Testing seven moments of two qubits

X, Y, Z are Pauli matrices. Does any state have these means?
  (a) ⟨X₁⟩ = 0.8, ⟨X₂⟩ = 1, ⟨Z₁⟩ = 0.6, ⟨Z₂⟩ = 0, ⟨X₁Z₂⟩ = −0.2, ⟨Z₁X₂⟩ = 0.6, ⟨Z₁Z₂⟩ = 0.2
  (b) ⟨X₁⟩ = −0.9, ⟨X₂⟩ = −0.5, ⟨Z₁⟩ = 0, ⟨Z₂⟩ = 0.3, ⟨X₁Z₂⟩ = 0.2, ⟨Z₁X₂⟩ = 0, ⟨Z₁Z₂⟩ = 0.6
  (c) ⟨X₁⟩ = 0.4, ⟨X₂⟩ = 1, ⟨Z₁⟩ = 0.8, ⟨Z₂⟩ = 0, ⟨X₁Z₂⟩ = 0, ⟨Z₁X₂⟩ = 0.6, ⟨Z₁Z₂⟩ = −0.1
  (d) ⟨X₁⟩ = 0.2, ⟨X₂⟩ = 0, ⟨Z₁⟩ = −0.2, ⟨Z₂⟩ = 0, ⟨X₁Z₂⟩ = −0.7, ⟨Z₁X₂⟩ = −0.8, ⟨Z₁Z₂⟩ = 0.6

(a) For A = x₁ + x₂·Z₁ + x₃·iY₁ + x₄·X₂ + x₅·Z₁Z₂ with real x, every state has ⟨A†A⟩ = xᵀMx ≥ 0. Here Mᵢⱼ is the real part of ⟨Oᵢ†Oⱼ⟩, for the operators O in A:
  M₁₁ = 1; M₁₂ = ⟨Z₁⟩; M₁₃ = 0; M₁₄ = ⟨X₂⟩; M₁₅ = ⟨Z₁Z₂⟩
  M₂₂ = 1; M₂₃ = ⟨X₁⟩; M₂₄ = ⟨Z₁X₂⟩; M₂₅ = ⟨Z₂⟩
  M₃₃ = 1; M₃₄ = 0; M₃₅ = ⟨X₁Z₂⟩
  M₄₄ = 1; M₄₅ = 0
  M₅₅ = 1
With the given numbers, M = [[1, 0.6, 0, 1, 0.2], [0.6, 1, 0.8, 0.6, 0], [0, 0.8, 1, 0, −0.2], [1, 0.6, 0, 1, 0], [0.2, 0, −0.2, 0, 1]]. No principal 2 × 2 minor is negative. Completing squares,
  5xᵀMx = (1/5)(4x₂ + 5x₃ − x₅)² + (1/5)(5x₁ + 3x₂ + 5x₄)² + (1/120)(5x₁ + 4x₂ + 24x₅)² − (1/120)(5x₁ + 4x₂)².

The squared forms are independent, so a negative coefficient makes xᵀMx negative for some x, and no state has these means. For example, A = 3 + 2Z₁ − iY₁ − 4X₂ − Z₁Z₂ demands 31 + 12⟨Z₁⟩ − 24⟨X₂⟩ − 6⟨Z₁Z₂⟩ − 4⟨X₁⟩ − 16⟨Z₁X₂⟩ − 4⟨Z₂⟩ + 2⟨X₁Z₂⟩ ≥ 0, but 31 + 12·0.6 − 24 − 6·0.2 − 4·0.8 − 16·0.6 + 2·(−0.2) = −0.2.

(b) With the given numbers, M = [[1, 0, 0, −0.5, 0.6], [0, 1, −0.9, 0, 0.3], [0, −0.9, 1, 0, 0.2], [−0.5, 0, 0, 1, 0], [0.6, 0.3, 0.2, 0, 1]]. Completing squares,
  10xᵀMx = (5/2)(−x₁ + 2x₄)² + (3/10)(5x₁ + 4x₅)² + (1/10)(10x₂ − 9x₃ + 3x₅)² + (1/190)(19x₃ + 47x₅)² − (696/95)x₅².

No state has these means: A = 1 + 2Z₁ + 2iY₁ − Z₁Z₂ demands 10 + 4⟨Z₁⟩ − 2⟨Z₁Z₂⟩ + 8⟨X₁⟩ − 4⟨Z₂⟩ − 4⟨X₁Z₂⟩ ≥ 0, but 10 − 2·0.6 + 8·(−0.9) − 4·0.3 − 4·0.2 = −0.4.

(c) With the given numbers, M = [[1, 0.8, 0, 1, −0.1], [0.8, 1, 0.4, 0.6, 0], [0, 0.4, 1, 0, 0], [1, 0.6, 0, 1, 0], [−0.1, 0, 0, 0, 1]]. Completing squares,
  10xᵀMx = (2/5)(2x₂ + 5x₃)² + (1/10)(−x₁ + 10x₅)² + (2/5)(5x₁ + 3x₂ + 5x₄)² + (1/30)(5x₁ + 12x₂)² − (14/15)x₁².

No state has these means: A = 3 − Z₁ − 2X₂ demands 14 − 6⟨Z₁⟩ − 12⟨X₂⟩ + 4⟨Z₁X₂⟩ ≥ 0, but 14 − 6·0.8 − 12 + 4·0.6 = −0.4.

(d) With the given numbers, M = [[1, −0.2, 0, 0, 0.6], [−0.2, 1, 0.2, −0.8, 0], [0, 0.2, 1, 0, −0.7], [0, −0.8, 0, 1, 0], [0.6, 0, −0.7, 0, 1]]. Completing squares,
  10xᵀMx = (2/5)(−4x₂ + 5x₄)² + (2/5)(5x₁ − x₂ + 3x₅)² + (1/20)(8x₂ + 5x₃ + 3x₅)² + (1/140)(35x₃ − 31x₅)² − (32/35)x₅².

No state has these means: A = 2 + 2Z₁ − 3iY₁ + 2X₂ − 3Z₁Z₂ demands 30 + 8⟨Z₁⟩ + 8⟨X₂⟩ − 12⟨Z₁Z₂⟩ − 12⟨X₁⟩ + 8⟨Z₁X₂⟩ − 12⟨Z₂⟩ + 18⟨X₁Z₂⟩ ≥ 0, but 30 + 8·(−0.2) − 12·0.6 − 12·0.2 + 8·(−0.8) + 18·(−0.7) = −0.2.